An electron in a layer with image forces and an electric field: hypervirial bounds

In effective atomic units, H = −½ d²/dz² − 0.25/z + 0.25z acts in the 1D continuum region 0 < z < 4, with ψ = 0 on both walls. The 1/z term is the attraction to an image charge. The electric force is 0.25, towards the left wall. Use moments of the density to locate E, the lowest level, and its force on the wall at z = R = 4, meaning −∂E/∂R at fixed potential.

Bounds, including intermediate ones, are rounded outwards (lower ones down, upper ones up). Gaps come from the printed numbers.

With z = 4x and e = 32E, u = ψ obeys −u″ + Qu = eu, where Q = −2/x + 32x. Let ∫u² dx = 1 and w = u′(1)². For g(0) = 0, the commutator with g∂ + ∂g gives ⟨Dg⟩ = g(1)w, where Dg = ½g‴ + 2(e − Q)g′ − Q′g. So
  g = x: w = 2e + 2⟨1/x⟩ − 96⟨x⟩
  g = x²: w = 4e⟨x⟩ + 6 − 160⟨x²⟩
  g = x³: w = 6e⟨x²⟩ + 3 + 10⟨x⟩ − 224⟨x³⟩
  g = x⁴: w = 8e⟨x³⟩ + 12⟨x⟩ + 14⟨x²⟩ − 288⟨x⁴⟩
  g = x⁵: w = 10e⟨x⁴⟩ + 30⟨x²⟩ + 18⟨x³⟩ − 352⟨x⁵⟩
  g = x⁶: w = 12e⟨x⁵⟩ + 60⟨x³⟩ + 22⟨x⁴⟩ − 416⟨x⁶⟩
  g = x⁷: w = 14e⟨x⁶⟩ + 105⟨x⁴⟩ + 26⟨x⁵⟩ − 480⟨x⁷⟩
If Dg > 0 inside and g(1) ≤ 0, the two sides have opposite signs, so no level has that e. Dg is linear in e, so checking two energies excludes all between. The windows below are placed knowing the levels, from local-energy bounds.

The term 0.25z is at least 0. Removing the wall at z = 4 lowers every level, to the Coulomb level n = 1, so E ≥ −0.25²/(2·1²) = −0.03125. The search therefore starts at e = −1.

g = 2x − 10x² + 15x³ − 8x⁴ has g(1) = −1 and
  x·Dg = e(4x − 40x² + 90x³ − 64x⁴) + 4 − 15x − 138x² + 1488x³ − 3360x⁴ + 2304x⁵.
At e = −1 that is 4 − 19x − 98x² + 1398x³ − 3296x⁴ + 2304x⁵, which stays above 2 on 0 < x < 1, coming closest near x = 0.13.
At e = 11 that is 4 + 29x − 578x² + 2478x³ − 4064x⁴ + 2304x⁵, which stays above 0.17 on 0 < x < 1, coming closest near x = 0.27.
This excludes −1 ≤ e ≤ 11.

g = 31x + 12x² − 635x³ + 1621x⁴ − 1608x⁵ + 579x⁶ has g(1) = 0 and
  x·Dg = e(62x + 48x² − 3810x³ + 12968x⁴ − 16080x⁵ + 6948x⁶) + 62 − 1833x + 10126x² − 27466x³ + 148036x⁴ − 454110x⁵ + 566016x⁶ − 240864x⁷.
At e = 11 that is 62 − 1151x + 10654x² − 69376x³ + 290684x⁴ − 630990x⁵ + 642444x⁶ − 240864x⁷, which stays above 0.88 on 0 < x < 1, coming closest near x = 0.16.
At e = 15 that is 62 − 903x + 10846x² − 84616x³ + 342556x⁴ − 695310x⁵ + 670236x⁶ − 240864x⁷, which stays above 0.024 on 0 < x < 1, coming closest near x = 0.25.
This excludes 11 ≤ e ≤ 15.

g = x − 50x² + 317x³ − 771x⁴ + 899x⁵ − 510x⁶ + 114x⁷ has g(1) = 0 and
  x·Dg = e(2x − 200x² + 1902x³ − 6168x⁴ + 8990x⁵ − 6120x⁶ + 1596x⁷) + 2 + 651x − 6178x² + 24176x³ − 85426x⁴ + 222798x⁵ − 313484x⁶ + 212160x⁷ − 54720x⁸.
At e = 26 that is 2 + 703x − 11378x² + 73628x³ − 245794x⁴ + 456538x⁵ − 472604x⁶ + 253656x⁷ − 54720x⁸, which stays above 0.28 on 0 < x < 1, coming closest near x = 0.47.
At e = 33 that is 2 + 717x − 12778x² + 86942x³ − 288970x⁴ + 519468x⁵ − 515444x⁶ + 264828x⁷ − 54720x⁸, which stays above 0.5 on 0 < x < 1, coming closest near x = 0.62.
This excludes 26 ≤ e ≤ 33.

Local-energy bounds show that the lowest level is the only one between e = 15 and 26, with the next Δ ≈ 31.0 higher. For each degree of g, linear programs extend chains of excluded windows inwards from those two values until the steps become small, each aimed part of the way to the known level and checked exactly. On what is left, any g with g(1) = 1 puts w between the extremes of Dg.
degree | new windows | e ≥ | e ≤ | gap/Δ | w ≥ | w ≤ | seconds
4 | 0 | 15 | 26 | 0.35 | 0 | 15 | 0.06
6 | 1 | 15 | 26 | 0.35 | 0 | 13 | 0.09
8 | 12 | 18.2 | 21.0 | 0.090 | 4.9 | 7.6 | 0.3
10 | 12 | 18.4 | 20.1 | 0.055 | 5.2 | 6.7 | 0.4
12 | 20 | 18.49 | 18.98 | 0.016 | 5.32 | 5.71 | 0.6
14 | 8 | 18.53 | 18.90 | 0.012 | 5.35 | 5.64 | 0.5
16 | 5 | 18.55 | 18.88 | 0.011 | 5.36 | 5.63 | 0.5
The best of these give 0.579 ≤ E ≤ 0.590, and the force w/(2R³) = w/128 lies between 0.0418 and 0.0440.

The eigenfunction has e ≈ 18.587, ⟨1/x⟩ ≈ 3.271, ⟨x⟩ ≈ 0.3992 and ⟨x²⟩ ≈ 0.1893 (uncertified), so the first relation reads w ≈ 37.174 + 6.542 − 38.323 ≈ 5.39.